Four particles on a line with contact forces, of masses 5, 1, 1 and 5

In the 1D continuum (ħ = 1), four particles with masses 5, 1, 1 and 5 have
H = p₁²/10 + p₂²/2 + p₃²/2 + p₄²/10 − 2δ(x₁₂) − δ(x₁₄) − δ(x₂₃).
E is the bottom of the spectrum at zero total momentum, with no exchange symmetry imposed. Here xᵢⱼ = xᵢ − xⱼ.

Final and intermediate bounds are rounded outwards (lower ones down, upper ones up). Percentage gaps come from the printed bounds.

1. Pairs. If the momentum k is conjugate to a separation x, the lowest level of ak² − gδ(x) is −g²/(4a). A sum of such terms is at least the sum of their minima, and repulsions can be dropped. If each particle splits its kinetic energy equally among its attractive pairs, they get a = 0.3, 0.15, 3/4, and E ≥ −(4/0.3 + 1/0.15 + 1/(3/4))/4 = −16/3 ≥ −5.334.

2. Local energy. The kinks of ψ = exp(−(1/6)(10|x₁₂| + 15|x₁₄| + 3|x₂₃|)) cancel every δ. With the particles in a given order, ψ decays along each gap at a rate that sums the coefficients across it. Let Q = Σ (change of rate at a particle)²/(its mass). With rates in units of 1/6, Hψ/ψ = −(1/72)Q. Up to symmetry the orders are
1234: rates 25, 18, 15; Q = 25²/5 + 7² + 3² + 15²/5 = 228
1243: rates 25, 18, 3; Q = 25²/5 + 7² + 15²/5 + 3² = 228
1324: rates 25, 28, 15; Q = 25²/5 + 3² + 13² + 15²/5 = 348
1342: rates 25, 28, 13; Q = 25²/5 + 3² + 15²/5 + 13² = 348
1423: rates 25, 10, 3; Q = 25²/5 + 15²/5 + 7² + 3² = 228
1432: rates 25, 10, 13; Q = 25²/5 + 15²/5 + 3² + 13² = 348
2134: rates 13, 18, 15; Q = 13² + 5²/5 + 3² + 15²/5 = 228
2143: rates 13, 18, 3; Q = 13² + 5²/5 + 15²/5 + 3² = 228
2314: rates 13, 10, 15; Q = 13² + 3² + 5²/5 + 15²/5 = 228
2413: rates 13, 28, 3; Q = 13² + 15²/5 + 25²/5 + 3² = 348
3124: rates 3, 28, 15; Q = 3² + 25²/5 + 13² + 15²/5 = 348
3214: rates 3, 10, 15; Q = 3² + 7² + 5²/5 + 15²/5 = 108
By Barta's inequality a worst order, 1324, gives E ≥ −(1/72)·348 = −29/6 ≥ −4.834.

3. The same ψ as a trial state. An order's weight is its relative multiplicity (1 unless marked) over the product of its rates:
Σ weights = 1/6750 + 1/1350 + 1/10500 + 1/9100 + 1/750 + 1/3250 + 1/3510 + 1/702 + 1/1950 + 1/1092 + 1/1260 + 1/450 = 2/225 ≤ 0.0088889,
Σ weights·Q = 228/6750 + 228/1350 + 348/10500 + 348/9100 + 228/750 + 348/3250 + 228/3510 + 228/702 + 228/1950 + 348/1092 + 348/1260 + 108/450 = 152/75 ≥ 2.0266,
so E ≤ −(1/72)·2.0266/0.0088889 ≤ −3.166.

Result: −4.834 ≤ E ≤ −3.166. Relative to the trial state's total binding, 3.166, the gaps are 68.5% (equal shares) and 52.7% (local energy). Orders equivalent to 1324 hold 1.1% of ψ², and those equivalent to 3214, with the largest weight, hold 25.0%.

The same argument bounds each pair of fragments. Their largest Q add up to one of these values, each shown for one split:
234 and 1: 3² + 3² = 18
134 and 2: 15²/5 + 15²/5 = 90
124 and 3: 25²/5 + 10² + 15²/5 = 270
123 and 4: 10²/5 + 3² + 13² = 198
34 and 12: 10²/5 + 10² = 120
24 and 13: 0
23 and 14: 3² + 3² + 15²/5 + 15²/5 = 108
So the break-up threshold is at least −(1/72)·270 = −3.75, which is too low for −3.166 to prove binding.

Second case. Four particles with masses 5, 1, 1 and 5 have
H = p₁²/10 + p₂²/2 + p₃²/2 + p₄²/10 + δ(x₁₂) + δ(x₁₃) − 3δ(x₁₄) − 2δ(x₂₃) − 3δ(x₃₄).

1. Pairs. If each particle splits its kinetic energy equally among its attractive pairs, they get a = 0.15, 3/4, 0.3, and E ≥ −(9/0.15 + 4/(3/4) + 9/0.3)/4 = −143/6 ≥ −23.84.

2. Local energy. The kinks of ψ = exp(−(1/6)(−5|x₁₂| − 5|x₁₃| + 45|x₁₄| + 6|x₂₃| + 15|x₃₄|)) cancel every δ. With rates in units of 1/6, Hψ/ψ = −(1/72)Q. Up to symmetry the orders are
1234: rates 35, 46, 60; Q = 35²/5 + 11² + 14² + 60²/5 = 1282
1243: rates 35, 46, 16; Q = 35²/5 + 11² + 30²/5 + 16² = 802
1324: rates 35, 61, 60; Q = 35²/5 + 26² + 1² + 60²/5 = 1642
1342: rates 35, 61, 1; Q = 35²/5 + 26² + 60²/5 + 1² = 1642
1423: rates 35, 5, 16; Q = 35²/5 + 30²/5 + 11² + 16² = 802
1432: rates 35, 5, 1; Q = 35²/5 + 30²/5 + 4² + 1² = 442
2134: rates 1, 46, 60; Q = 1² + 45²/5 + 14² + 60²/5 = 1322
2143: rates 1, 46, 16; Q = 1² + 45²/5 + 30²/5 + 16² = 842
2314: rates 1, 5, 60; Q = 1² + 4² + 55²/5 + 60²/5 = 1342
2413: rates 1, 61, 16; Q = 1² + 60²/5 + 45²/5 + 16² = 1382
3124: rates 16, 61, 60; Q = 16² + 45²/5 + 1² + 60²/5 = 1382
3214: rates 16, 5, 60; Q = 16² + 11² + 55²/5 + 60²/5 = 1702
By Barta's inequality the worst order, 3214, gives E ≥ −(1/72)·1702 = −851/36 ≥ −23.64.

3. The same ψ as a trial state.
Σ weights = 1/96600 + 1/25760 + 1/128100 + 1/2135 + 1/2800 + 1/175 + 1/2760 + 1/736 + 1/300 + 1/976 + 1/58560 + 1/4800 = 997/77280 ≤ 0.012902,
Σ weights·Q = 1282/96600 + 802/25760 + 1642/128100 + 1642/2135 + 802/2800 + 442/175 + 1322/2760 + 842/736 + 1342/300 + 1382/976 + 1382/58560 + 1702/4800 ≥ 11.528,
so E ≤ −(1/72)·11.528/0.012902 ≤ −12.40.

Result: −23.64 ≤ E ≤ −12.40. Relative to the trial state's total binding, 12.40, the gaps are 92.3% (equal shares) and 90.6% (local energy). Orders equivalent to 3214 hold 1.6% of ψ², and those equivalent to 1432, with the largest weight, hold 44.3%.

The same argument bounds each pair of fragments. Their largest Q (0 for one without attraction) add up to one of these values, each shown for one split:
234 and 1: 6² + 15²/5 + 21² = 522
134 and 2: 40²/5 + 20² + 60²/5 = 1440
124 and 3: 5² + 50²/5 + 45²/5 = 930
123 and 4: 10²/5 + 11² + 1² = 142
34 and 12: 15² + 15²/5 = 270
24 and 13: 0
23 and 14: 6² + 6² + 45²/5 + 45²/5 = 882
So the break-up threshold is at least −(1/72)·1440 = −20, which is too low for −12.40 to prove binding.

Third case. Four particles with masses 1, 5, 5 and 1 have
H = p₁²/2 + p₂²/10 + p₃²/10 + p₄²/2 − δ(x₁₂) − δ(x₁₃) − δ(x₁₄) − 2δ(x₂₃) − δ(x₂₄) − δ(x₃₄).

1. Pairs. If each particle splits its kinetic energy equally among its pairs, they get a = 0.2, 0.2, 1/3, 1/15, 0.2, 0.2, and E ≥ −(4/0.2 + 1/(1/3) + 4/(1/15))/4 = −20.75.

2. Local energy. The kinks of ψ = exp(−(1/6)(5|x₁₂| + 5|x₁₃| + 3|x₁₄| + 30|x₂₃| + 5|x₂₄| + 5|x₃₄|)) cancel every δ. With rates in units of 1/6, Hψ/ψ = −(1/72)Q. Up to symmetry, with relative multiplicities marked ×, the orders are
1234: rates 13, 43, 13; Q = 13² + 30²/5 + 30²/5 + 13² = 698
1243 (×2): rates 13, 43, 40; Q = 13² + 30²/5 + 3² + 40²/5 = 678
1423 (×2): rates 13, 20, 40; Q = 13² + 7² + 20²/5 + 40²/5 = 618
2143: rates 40, 43, 40; Q = 40²/5 + 3² + 3² + 40²/5 = 658
By Barta's inequality the worst order, 1234, gives E ≥ −(1/72)·698 = −349/36 ≥ −9.695.

3. The same ψ as a trial state.
Σ weights = 1/7267 + 2/22360 + 2/10400 + 1/68800 ≤ 0.00043390,
Σ weights·Q = 698/7267 + 1356/22360 + 1236/10400 + 658/68800 ≥ 0.28510,
so E ≤ −(1/72)·0.28510/0.00043390 ≤ −9.125.

Result: −9.695 ≤ E ≤ −9.125. Relative to the trial state's total binding, 9.125, the gaps are 127% (equal shares) and 6.2% (local energy). Orders equivalent to 1234 hold 31.7% of ψ², and those equivalent to 1423, with the largest weight, hold 44.3%.

The same argument bounds each pair of fragments. Their largest Q add up to one of these values, each shown for one split:
234 and 1: 35²/5 + 35²/5 = 490
134 and 2: 8² + 8² = 128
34 and 12: 5²/5 + 5² + 5² + 5²/5 = 60
23 and 14: 30²/5 + 30²/5 + 3² + 3² = 378
So the break-up threshold is at least −(1/72)·490 ≥ −6.806, and the cluster is bound by at least 2.319.